11 particles with the Coulomb repulsion 1/r in a periodic 3D cell

11 identical classical particles lie in a periodic cell of volume 11, which is a cube. They and their images interact by v(r) = 1/r, in a uniform neutralizing background. Enclose e₀, the least value of the energy per particle e.

Bounds, including those on the frustration, are rounded outwards (lower ones down, upper ones up). Gaps come from the printed bounds.

The edges are 2.224, 2.224, 2.224, and the wave exp(2πik·x) with indices (n₁ n₂ n₃) has k² = q/4.946, where q = n₁² + n₂² + n₃². Take Ewald's split v = s + w with s = erfc(√π r)/r, and let a hat denote the Fourier transform. Then e = b + ½ Σ s(r) + ½ Σ m ŵ(k). The first sum is over a particle's partners and images, averaged over particles, and the second over k ≠ 0, with m = |Σ exp(2πik·x)|²/121. The constant is b = [−ŝ(0) − w(0)]/2 = −1.5. Both sums are nonnegative, and a particle's own images give 3.34×10⁻⁸, so e₀ ≥ −1.5000.

A Bravais lattice fits if its reciprocal basis has integer indices with determinant ±11. The best found are:
basis | q | first three r (partners) | ½ Σ s | ½ Σ m ŵ | e, at most
(1 0 2) (2 −1 0) (1 2 −1) | 5, 5, 6 | 0.927 (2), 1.089 (2), 1.107 (2) | 0.0367 | 0.0391 | −1.4242
(1 −1 −1) (1 0 2) (2 2 −1) | 3, 5, 9 | 0.756 (2), 1.031 (2), 1.246 (2) | 0.0894 | 0.0983 | −1.312
(1 0 1) (2 2 −1) (2 −1 −2) | 2, 9, 9 | 0.834 (2), 0.858 (2), 0.881 (2) | 0.112 | 0.225 | −1.163
(1 0 1) (1 −1 −2) (1 3 −1) | 2, 6, 11 | 0.671 (2), 0.948 (2), 1.161 (4) | 0.164 | 0.235 | −1.101
The best of 304 numerical descents is lower by 0.0057. A particle's nearest partners average 0.73 at 0.95, 0.73 at 0.98, 1.09 at 1.03–1.04, 0.73 at 1.05, 2.18 at 1.08 and 0.73 at 1.12, and its verified energy gives e₀ ≤ −1.4299.

Following Delsarte and Yudin, move a function g(x) = Σ g_k cos(2πk·x)/11 from the first sum to the second. Both stay nonnegative if g lies below s summed over images and g_k ≥ −ŵ(k), and the bound rises by [g₀ − g(0)]/2. Linear programs find g, and Taylor bounds on boxes prove the inequality. Gaps are relative to the 0.0701 between b and the upper bound. Unused waves have g_k = 0, so their ½ Σ m ŵ is dropped, which is listed for the best trial on the same scale. The relaxed (dual) optimum can give an unused wave an impossible m ≤ −0.002, and the first with k² < 5.5 is named.
q up to | waves | lower bound | gap | dropped | violated | seconds
1 | 6 | −1.4911 | 87% | 53% | m(1 1 0) = −0.21 | 0.07
3 | 26 | −1.4751 | 64% | 51% | m(2 0 0) = −0.29 | 0.08
6 | 80 | −1.4452 | 22% | 2.2% | m(3 1 1) = −0.097 | 0.1
12 | 178 | −1.4405 | 15% | under 0.1% | m(3 2 0) = −0.14 | 0.3
18 | 340 | −1.4390 | 13% | under 0.1% | m(4 2 0) = −0.023 | 0.4
24 | 484 | −1.4390 | 13% | under 0.1% | m(5 1 0) = −0.043 | 0.2
So −1.4390 ≤ e₀ ≤ −1.4299.

Some waves of the best certificate, with m averaged over those related by symmetry (uncertified; 0 means zero within the solvers' tolerance):
indices | number | q | k | ŵ | ŵ + g_k | m, relaxed | m, trial
(1 0 0) | 6 | 1 | 0.450 | 0.834 | 0.842 | 0 | 2×10⁻⁵
(1 1 0) | 12 | 2 | 0.636 | 0.221 | 0.205 | 0 | 0.00077
(1 1 1) | 8 | 3 | 0.779 | 0.0781 | 0.0563 | 0 | 0.00070
(2 0 0) | 6 | 4 | 0.899 | 0.0310 | 0.0106 | 0 | 0.026
(2 1 0) | 24 | 5 | 1.005 | 0.0131 | 0 | 0.076 | 0.091
(2 1 1) | 24 | 6 | 1.101 | 0.00581 | 0 | 0.25 | 0.25
(2 2 0) | 12 | 8 | 1.272 | 0.00122 | 0 | 0.28 | 0.076
(2 2 1) | 24 | 9 | 1.349 | 0.000576 | 0 | 0.039 | 0.037
(3 0 0) | 6 | 9 | 1.349 | 0.000576 | 0 | 0.19 | 0.023
Over all waves, and from unrounded values, the trial's ½ Σ (ŵ + g_k) m is 37% of the gap, with 11% from (1 1 0), and its pairs' s − g is the rest.

The infinite bcc crystal has e = −1.4442. This cell provably frustrates it, by between 0.0052 and 0.015 per particle.